Weighted cluster bounds for the spinless t–V model on a two-dimensional net with 8-rings and two sites per cell at n = 1/2

Spinless fermions move on an infinite two-dimensional lattice with sites A and B in each cell. Each cell's bonds, with the far end's cell offset in brackets, are of two types:
  α: A–B
  β: A–A(0,1), B–B(1,1)
Each site has three bonds.

  H = Σ_bonds [−t T_ij + V q_i q_j],

with T_ij = c†_i c_j + h.c. and q_i = n_i − ½. Here t = 1 and V = 1. There are n = 1/2 fermions per site, or 1 per cell, and e is the ground-state energy per site. How well do clusters of 2 to 14 sites bound e from below?

Bounds are rounded outwards (lower ones down, upper ones up). Unless stated otherwise, gaps and percentages come from the printed numbers.

Single bonds. First write H as a sum of two-site operators h.
  α, 1 per cell: h = −T_12 + q_1 q_2. With N = 0 to 2 fermions the lowest levels are 0.25, −1.25 and 0.25.
  β, 2 per cell: the same h as α.
The minima add, so e ≥ [−1.25 + 2 × (−1.25)]/2 = −1.8750.

Upper bounds come from trial states. Uncorrelated sites, filled at random, have energy 0. A Hartree–Fock state in a doubled cell (densities that differ by up to 0.40 on equivalent sites) gives e ≤ −0.8671. Separate strips holding 11/12 of the bonds, in matrix-product states of bond dimension 50, give e ≤ −0.8291. A gap is the distance from a lower bound to −0.8671, relative to the energy 0.8671 gained over the uncorrelated sites.

Anderson's clusters. Averaging a ground state over the lattice's symmetries keeps its energy and gives equivalent terms equal means. All sites are equivalent. So if a cluster operator h has the same total coefficient, for each type of term, as one cell of H, then 2e = ⟨h⟩, which is at least the lowest level λ of h over all sectors of particle number. Particle–hole symmetry makes a chemical potential unnecessary. A cluster's means refer to the lowest state of h, or to a mixture if there are several. The table gives the lower bound on e when each total is shared equally, and when the shares are optimized. Sites are named by position, so B10 is site B of cell (1,0).
row | sites | shape | bonds | largest sector | equal weights | optimized | gap | seconds
(a) | A00 B00 A01 | path | 1α 1β | 3 | −1.3561 | −1.3561 | 56% | <0.1
(b) | A00 B00 A01 B01 | path | 2α 1β | 6 | −1.3561 | −1.3561 | 56% | <0.1
(c) | A00 A01 B01 A02 | star | 1α 2β | 6 | −1.0264 | −1.0264 | 18% | <0.1
(d) | A00 B00 A01 B01 B11 | path | 2α 2β | 10 | −1.3315 | −1.3114 | 51% | <0.1
(e) | A00 B00 A01 B01 A02 | tree | 2α 2β | 10 | −1.1287 | −1.0202 | 18% | <0.1
(f) | A00 B00 A01 B01 A11 B11 | path | 3α 2β | 20 | −1.3198 | −1.3114 | 51% | <0.1
(g) | B00 A10 A11 B11 A12 B22 | tree | 1α 4β | 20 | −1.0122 | −1.0122 | 17% | <0.1
(h) | A00 B00 A01 B01 A11 B11 A12 | path | 3α 3β | 35 | −1.3215 | −1.3034 | 50% | <0.1
(i) | A00 B00 A10 A11 B11 A12 B22 | tree | 2α 4β | 35 | −1.1414 | −1.0102 | 17% | <0.1
(j) | A00 B00 A01 B01 A11 B11 A12 B12 | 8-ring | 4α 4β | 70 | −1.2989 | −1.2989 | 50% | <0.1
(k) | B01 A10 A11 B11 A12 B12 A13 B23 | tree | 2α 5β | 70 | −1.0583 | −0.9922 | 14% | 0.1
(l) | A00 B00 A01 B01 A02 A11 B11 A12 B12 | 8-ring, one dangling site | 4α 5β | 126 | −1.1575 | −1.0177 | 17% | 0.4
(m) | A00 A01 B01 A02 A11 A12 B12 A13 B23 | tree | 2α 6β | 126 | −1.0092 | −0.9941 | 15% | 0.2
(n) | A00 B00 A01 B01 A02 A11 B11 A12 B12 A13 | 8-ring, two dangling sites | 4α 6β | 252 | −1.1150 | −1.0158 | 17% | 0.6
(o) | B00 B01 A10 A11 B11 A12 B12 A13 B22 B23 | tree | 2α 7β | 252 | −1.0242 | −0.9874 | 14% | 0.2
(p) | A00 B00 A01 B01 A02 B02 A11 B11 A12 B12 A13 B13 | two 8-rings | 6α 7β | 924 | −1.1275 | −1.0102 | 17% | 0.7
(q) | B00 B01 A10 A11 B11 A12 B12 A13 A22 B22 B23 B33 | tree | 3α 8β | 924 | −1.0566 | −0.9820 | 13% | 1
(r) | A00 B00 A01 B01 A10 A11 B11 A12 B12 A13 A22 B22 A23 B23 | two 8-rings, two dangling sites | 6α 9β | 3432 | −1.0928 | −0.9865 | 14% | 3
(s) | A00 A01 B01 A02 B02 A03 A11 A12 B12 A13 B13 A14 B23 B24 | 8-ring, six dangling sites | 4α 10β | 3432 | −1.0304 | −0.9756 | 13% | 4
With equal weights (d), (e), (f), (h), (i), (j), (k), (l), (n), (o), (p), (q), (r) and (s) each lose to some smaller cluster. Optimized, (k) with 8 sites beats every equal-weight row. At equal size, optimized (k) beats (j), (m) beats (l), (o) beats (n), (q) beats (p) and (s) beats (r) despite having fewer bonds.

Number the sites as listed, from 1. Row (d) has bonds α 12 34, β 13 25. Its optimized weights round to
  h = −0.56 T_12 − 0.44 T_34 − 1.7 T_13 − 0.3 T_25 + 0.54 q_1 q_2 + 0.46 q_3 q_4 + 1.52 q_1 q_3 + 0.48 q_2 q_5.
With 0, 1, 2, … fermions the lowest levels are about 0.75, −2.07, −2.623, −2.623, −2.07, 0.75. The proved minimum gives e ≥ −2.6227/2 ≥ −1.3114.

Row (e) has bonds α 12 34, β 13 35. Its optimized weights round to
  h = −0.06 T_12 − 0.94 T_34 − 0.99 T_13 − 1.01 T_35 − 0.07 q_1 q_2 + 1.07 q_3 q_4 + 1.11 q_1 q_3 + 0.89 q_3 q_5.
The levels are about 0.75, −2.042, −2.040, −2.040, −2.042, 0.75. The proved minimum gives e ≥ −2.0425/2 ≥ −1.0213. A separate certificate, not shown, has less rounded coefficients, and its own minimum over all particle numbers gives −1.0202.

Row (k) has bonds α 34 56, β 16 23 35 57 68. In its certificate, h is the sum over rows of the coefficient times the average of the operators.
operators | equal share | mean at equal shares (uncertified) | optimized coefficient, rounded
T_ij on α bonds, total −1:
  T_34 | 1/2 | 0.75 | −0.43
  T_56 | 1/2 | 0.39 | −0.57
T_ij on β bonds, total −2:
  T_16, T_68 | 2/5 | 0.63 | −0.86
  T_23 | 1/5 | 0.56 | −0.45
  T_35 | 1/5 | 0.28 | −0.57
  T_57 | 1/5 | 0.86 | −0.12
q_i q_j on α bonds, total 1:
  q_3 q_4 | 1/2 | −0.16 | 0.31
  q_5 q_6 | 1/2 | −0.07 | 0.69
q_i q_j on β bonds, total 2:
  q_1 q_6, q_6 q_8 | 2/5 | −0.13 | 0.83
  q_2 q_3 | 1/5 | −0.11 | 0.42
  q_3 q_5 | 1/5 | −0.04 | 0.87
  q_5 q_7 | 1/5 | −0.20 | −0.12
The levels are about 0.75, −0.95, −1.967, −1.984, −1.976, −1.984, −1.967, −0.95, 0.75. The proved minimum gives e ≥ −1.9843/2 ≥ −0.9922. Equal weights let ⟨T_57⟩ exceed ⟨T_35⟩ by 0.58, and the optimum brings both to about 0.57.

Reweighting (k) gains 0.0661, or 35% of its gap at equal weights. By the unrounded bounds of separate runs, reweighting only T_ij gives 97% of that gain and only q_i q_j gives 89%.

The gap 0.1251 of (k) splits among the terms of H by the difference of their uncertified means:
term | coefficient per site | mean in the bound | in the best trial state | part of the gap
T_ij on α bonds | −0.5 | 0.51740 | 0.46644 | 0.025
T_ij on β bonds | −1 | 0.56670 | 0.48785 | 0.079
q_i q_j on α bonds | 0.5 | −0.10192 | −0.09399 | 0.004
q_i q_j on β bonds | 1 | −0.11577 | −0.09910 | 0.017

Result: −0.9756 ≤ e ≤ −0.8671, a gap of 13%. The lower bound comes from row (s), by a separate certificate that is not shown.